Ground state of 18 particles with the Riesz repulsion 1/r⁴ in a hard-walled ball

18 identical classical particles are confined to the ball ρ ≤ 1 in 3 dimensions. Each of the 153 pairs adds v = 1/r⁴, with r the straight-line distance. Enclose the lowest energy E₀ over all configurations.

Bounds are rounded outwards (lower ones down, upper ones up). Gaps come from the printed bounds, and shares of the gap are rounded so that they add up.

The tangent in r² at r = 1.46 gives v ≥ 0.66025 − 0.2065r² (rounded outwards). All points lie in a ball of squared radius 1, so Σ_pairs r² ≤ 324, and E₀ ≥ 34.1.

The best of 600 numerical descents (point group D4d), with its particles grouped by ρ, and with distances and energies from the unrounded positions:
particles | ρ | nearest r | Σv within
18 | 1 | 0.81 to 0.84 | 102.11
The total, verified and rounded up, gives E₀ ≤ 102.2.

Let K(x, x′) = Σ_m K_m(ρ, ρ′) P_m(cos γ), with Legendre polynomials of the angle γ at the centre. If each K_m is a positive semidefinite form in a few functions of ρ, then Σ_ij K, with i = j included, is a sum of squares. Subtracting it and sharing the one-body terms among the pairs gives E₀ ≥ 153 min [v − 2K(x, x′) + W(x) + W(x′)] with W = −K(x, x)/17. With functions adapted to the trial configuration above, a semidefinite program picks K at sampled positions, and the minimum is then bounded rigorously on small cells that cover all positions. Its dual, the relaxed optimum, is a pair distribution that no configuration need have. The table gives its (uncertified) particle count and mean ρ. Gaps are relative to 18a|v′(a)| = 167, with a = 0.810 the median nearest distance.
functions for m = 0, 1, … | relaxed optimum | lower bound | gap | seconds
3 1 1 | 18 at 1 | 53.4 | 29% | 6.3
4 2 1 1 1 | 18 at 1 | 89.7 | 7.5% | 7.0
4 3 2 2 1 1 1 | 18 at 1 | 99.8 | 1.4% | 6.8
5 3 3 2 2 2 1 1 1 | 18 at 1 | 99.8 | 1.4% | 6.5
5 4 3 3 2 2 2 1 1 1 1 1 1 | 18 at 1 | 100.2 | 1.2% | 6.9

A harmonic costs nothing on a thin shell where its own sum vanishes. On the trial's largest row, the unrounded angles give Σ_ij P_m(cos γ) = 0, 0.02, 0, 0.24, 0.14, 1.05, 61.64, 40.92, 11.25, 9.84, 0.86, 11.01 for m = 1 to 12. Of the best kernel's gap of 2.0 (with shares from unrounded values), 47% is the trial's Σ_ij K, led by m = 10 (13%), m = 9 (12%), m = 4 (10%) and m = 6 (5%). Passing from sampled positions to whole cells loses 4%, and the rest is pairs above the minimum.

In all, 100.2 ≤ E₀ ≤ 102.2, a gap of 1.2% against the tangent's 41%.